Intermediate Hamiltonians for a spiked oscillator

In the continuum in three dimensions, H = −∇² + V(r) (ħ = 1, mass ½), with V(r) = r² + 1/r^(5/2). Bound the lowest level E with ℓ = 0 and with ℓ = 1, by splitting off a solvable harmonic Hamiltonian H₀ and projecting the rest on N functions. Errors, in brackets, are relative to the kinetic energy.

Bounds are rounded outwards (lower ones down, upper ones up). Errors come from the printed numbers.

Write H = H₀ + W with W > 0. By Cauchy–Schwarz, W ≥ Σ|i⟩(B⁻¹)ᵢⱼ⟨j| for any N functions, where Bᵢⱼ = ⟨i|1/W|j⟩. Bazley takes H₀'s lowest eigenstates, so the levels are bounded below by those of an N×N matrix, but capped at the first level of H₀ that is left out. Ritz's upper bound uses ⟨i|W|j⟩ in place of B⁻¹. Integrals and eigenvalues are enclosed in interval arithmetic, and errors are measured from the middle of a validated node count's interval. The tables give that matrix's lowest eigenvalue, the cap, and the resulting bounds.

For ℓ = 0, 4.3173 < E < 4.3174, with a kinetic energy near 1.25, and the next level is between 8.421 and 8.422, with a kinetic energy near 3.27. The base potential r² leaves W = 1/r^(5/2). H₀'s levels begin 3, 7 and 11, and its first two reduced radial functions are r e^(−r²/2) and (1 − 2r²/3)r e^(−r²/2). In the first, ⟨1/W⟩ ≈ 1.81484, whose inverse 0.551013 replaces ⟨W⟩ ≈ 4.09106. For N = 2, with normalized functions, B ≈ [[1.814839, −1.852263], [−1.852263, 5.217663]] and B⁻¹ ≈ [[0.864089, 0.306750], [0.306750, 0.300553]].
N | matrix's lowest | cap | lower | Ritz | lower, next level
1 | 3.551 | 7 | 3.55 (61%) | 7.10 (223%) | 7.00 (43%)
2 | 3.837 | 11 | 3.83 (39%) | 4.69 (30%) | 7.32 (34%)
3 | 3.990 | 15 | 3.99 (26%) | 4.53 (17%) | 7.61 (25%)
4 | 4.0798 | 19 | 4.07 (20%) | 4.46 (11%) | 7.82 (18%)
6 | 4.174 | 27 | 4.17 (12%) | 4.396 (6.3%) | 8.06 (11%)

Lowering the base to r² − 6 makes W more nearly constant, but lowers the caps. In its lowest state, ⟨1/W⟩ ≈ 0.1357421, whose inverse 7.36691 replaces ⟨W⟩ ≈ 10.0911. For N = 2, with normalized functions, B ≈ [[0.1357421, −0.02012300], [−0.02012300, 0.1425148]] and B⁻¹ ≈ [[7.52441, 1.06244], [1.06244, 7.16683]].
N | matrix's lowest | cap | lower | Ritz | lower, next level
1 | 4.3669 | 1 | 1.00 (265%) | 7.10 (223%) | 1.00 (227%)
2 | 4.2372 | 5 | 4.237 (6.4%) | 4.69 (30%) | 5.00 (105%)
3 | 4.2420 | 9 | 4.242 (6.0%) | 4.53 (17%) | 8.27 (4.6%)
4 | 4.2531 | 13 | 4.253 (5.1%) | 4.46 (11%) | 8.27 (4.6%)
6 | 4.2706 | 21 | 4.270 (3.8%) | 4.396 (6.3%) | 8.31 (3.4%)
The cap sets the lower bound on E at N = 1.
The lowered base gives the better lower bound on E at N = 2, 3, 4 and 6.

For ℓ = 1, 5.57525 < E < 5.57526, with a kinetic energy near 2.23, and the next level is between 9.6283 and 9.6284, with a kinetic energy near 4.21. With the base r², H₀'s levels begin 5, 9 and 13, and its first two reduced radial functions are r²e^(−r²/2) and (1 − 2r²/5)r²e^(−r²/2). In the first, ⟨1/W⟩ ≈ 3.327205, whose inverse 0.300553 replaces ⟨W⟩ ≈ 0.681844. For N = 2, with normalized functions, B ≈ [[3.32721, −2.63039], [−2.63039, 7.07031]] and B⁻¹ ≈ [[0.425782, 0.158405], [0.158405, 0.200368]].
N | matrix's lowest | cap | lower | Ritz | lower, next level
1 | 5.301 | 9 | 5.30 (12%) | 5.69 (5.1%) | 9.00 (15%)
2 | 5.419 | 13 | 5.41 (7.4%) | 5.612 (1.6%) | 9.20 (10%)
3 | 5.475 | 17 | 5.47 (4.7%) | 5.596 (0.93%) | 9.34 (6.8%)
4 | 5.5053 | 21 | 5.505 (3.2%) | 5.589 (0.62%) | 9.42 (4.9%)
6 | 5.5355 | 29 | 5.535 (1.8%) | 5.5823 (0.32%) | 9.51 (2.8%)

Lowering the base to r² − 6 makes W more nearly constant, but lowers the caps. In its lowest state, ⟨1/W⟩ ≈ 0.1521725, whose inverse 6.57149 replaces ⟨W⟩ ≈ 6.68184. For N = 2, with normalized functions, B ≈ [[0.1521725, −0.009479161], [−0.009479161, 0.1528408]] and B⁻¹ ≈ [[6.59698, 0.409143], [0.409143, 6.56813]].
N | matrix's lowest | cap | lower | Ritz | lower, next level
1 | 5.57149 | 3 | 3.00 (115%) | 5.69 (5.1%) | 3.00 (157%)
2 | 5.5553 | 7 | 5.555 (0.91%) | 5.612 (1.6%) | 7.00 (62%)
3 | 5.5573 | 11 | 5.557 (0.82%) | 5.596 (0.93%) | 9.584 (1.1%)
4 | 5.5602 | 15 | 5.560 (0.68%) | 5.589 (0.62%) | 9.588 (0.96%)
6 | 5.5646 | 23 | 5.564 (0.50%) | 5.5823 (0.32%) | 9.598 (0.72%)
The cap sets the lower bound on E at N = 1.
The lowered base gives the better lower bound on E at N = 2, 3, 4 and 6.